Anisotropic Rabi model: which of two sectors lies lower

A doublet (σz = ±1, σ₊ = σ₋† = |↑⟩⟨↓|) couples to an untruncated oscillator a. In units of a's quantum,
H = a†a + 0.5σz + 0.8(aσ₊ + a†σ₋) + 0.6(a†σ₊ + aσ₋).
E₁ is the lowest energy among the states that H connects to |0,↓⟩ (no quanta), and E₂ the same for |0,↑⟩. Enclose E₂ − E₁.

Bounds, which may include a small safety margin, are rounded outwards (lower ones down, upper ones up), and pivots are rounded down. Gaps come from the printed numbers.

First sector. aσ₊ annihilates |0,↓⟩, and a†σ₊ and a†σ₋ alternately generate |0,↓⟩, |1,↑⟩, |2,↓⟩, |3,↑⟩, |4,↓⟩, …. In this chain d(n) = ⟨n|H|n⟩ and β(n) = ⟨n−1|H|n⟩², counting sites from 0.
|2j,↓⟩: d(2j) = 2j − 0.5, β(2j) = 0.64(2j).
|2j+1,↑⟩: d(2j+1) = (2j+1) + 0.5 = 2j + 1.5, β(2j+1) = 0.36(2j+1).
Thus d = −0.5, 1.5, 1.5, 3.5, 3.5, 5.5, 5.5, 7.5, … and β = 0, 0.36, 1.28, 1.08, 2.56, 1.8, 3.84, 2.52, ….

Second sector. aσ₋ annihilates |0,↑⟩, and a†σ₋ and a†σ₊ alternately generate |0,↑⟩, |1,↓⟩, |2,↑⟩, |3,↓⟩, |4,↑⟩, ….
|2j,↑⟩: d(2j) = 2j + 0.5, β(2j) = 0.36(2j).
|2j+1,↓⟩: d(2j+1) = (2j+1) − 0.5 = 2j + 0.5, β(2j+1) = 0.64(2j+1).
Thus d = 0.5, 0.5, 2.5, 2.5, 4.5, 4.5, 6.5, 6.5, … and β = 0, 0.64, 0.72, 1.92, 1.44, 3.2, 2.16, 4.48, ….

In the first sector, ψ = (20, −8, 4, −1) has Σψ² = 481 and Σdψ² = −200 + 96 + 24 + 3.5 = −76.5, and the links subtract 2(160√0.36 + 32√1.28 + 4√1.08) ≥ 272.72, so ⟨H⟩ ≤ (−76.5 − 272.72)/481 ≤ −0.726. For any weight q > 0, a link can lower the energy by at most qψ(n)² + (β/q)ψ(n−1)², by a completed square. So H ≥ diag R, with R(n) = d(n) − q(n) − β(n+1)/q(n+1) and q(0) = 0. In the second sector, q(2j) = 0.8(2j) and q(2j+1) = 0.8(2j+1) give
R(2j) = 2j + 0.5 − 0.8(2j) − 0.8 = 0.4j − 0.3,
R(2j+1) = 2j + 0.5 − 0.8(2j+1) − 0.45 = 0.4j − 0.75.
Beyond site 4, R(n) ≥ R(5) = 0.05 ≥ x = −0.477, so there the pivots of H − x, eliminated inwards by p(n) = d(n) − x − β(n+1)/p(n+1), are at least q(n). From q(5) = 4, rounding down:
p(4): 4.977 − 3.2/4 → 4.177
p(3): 2.977 − 1.44/4.177 → 2.632
p(2): 2.977 − 1.92/2.632 → 2.247
p(1): 0.977 − 0.72/2.247 → 0.656
p(0): 0.977 − 0.64/0.656 → 0.001
All are positive, so E₂ ≥ −0.477 > −0.726 ≥ E₁.

Conversely, for E₂, ψ = (16, −20, 8, −4, 1) has Σψ² = 737 and Σdψ² = 128 + 200 + 160 + 40 + 4.5 = 532.5, and the links subtract 2(320√0.64 + 160√0.72 + 32√1.92 + 4√1.44) ≥ 881.81, so ⟨H⟩ ≤ (532.5 − 881.81)/737 ≤ −0.473. For E₁, q(2j) = 0.8(2j) and q(2j+1) = 0.8(2j+1) give
R(2j) = 2j − 0.5 − 0.8(2j) − 0.45 = 0.4j − 0.95,
R(2j+1) = 2j + 1.5 − 0.8(2j+1) − 0.8 = 0.4j − 0.1.
Beyond site 3, R(n) ≥ R(4) = −0.15 ≥ x = −0.732, and from q(4) = 3.2:
p(3): 4.232 − 2.56/3.2 → 3.432
p(2): 2.232 − 1.08/3.432 → 1.917
p(1): 2.232 − 1.28/1.917 → 1.564
p(0): 0.232 − 0.36/1.564 → 0.001
Hence 0.249 ≤ E₂ − E₁ ≤ −0.473 + 0.732 = 0.259.

With more digits, and the two gaps' sum relative to the splitting of about 0.254:
last site kept | E₁ | E₂ | both gaps/splitting | decided | time
1 | [−0.749, −0.666] | [−0.56, −0.29] | 1.4 | yes | 6 ms
2 | [−0.737, −0.719] | [−0.482, −0.432] | 0.27 | yes | 8 ms
3 | [−0.7305, −0.7279] | [−0.4786, −0.4698] | 0.045 | yes | 7 ms
4 | [−0.72998, −0.72972] | [−0.4762, −0.4749] | 0.0061 | yes | 6 ms
6 | [−0.7298975, −0.7298957] | [−0.4759587, −0.4759487] | 4.6e-5 | yes | 6 ms
So 0.253937 ≤ E₂ − E₁ ≤ 0.253949 from the last row, against 1 without the coupling. The last row's upper states have ⟨a†a⟩ ≈ 0.219 and ⟨σz⟩ ≈ −0.749, against ⟨a†a⟩ ≈ 0.763 and ⟨σz⟩ ≈ −0.120 (uncertified).

With the couplings scaled by λ:
λ | E₂ − E₁
0.25 | [0.800, 0.801]
0.5 | [0.605, 0.606]
0.75 | [0.419, 0.420]
1 | [0.253, 0.254]
1.25 | [0.123, 0.124]
1.5 | [0.0432, 0.0433]
2 | [−0.00249, −0.00248]
Both levels are continuous in λ, so they cross between λ = 1.5 and 2.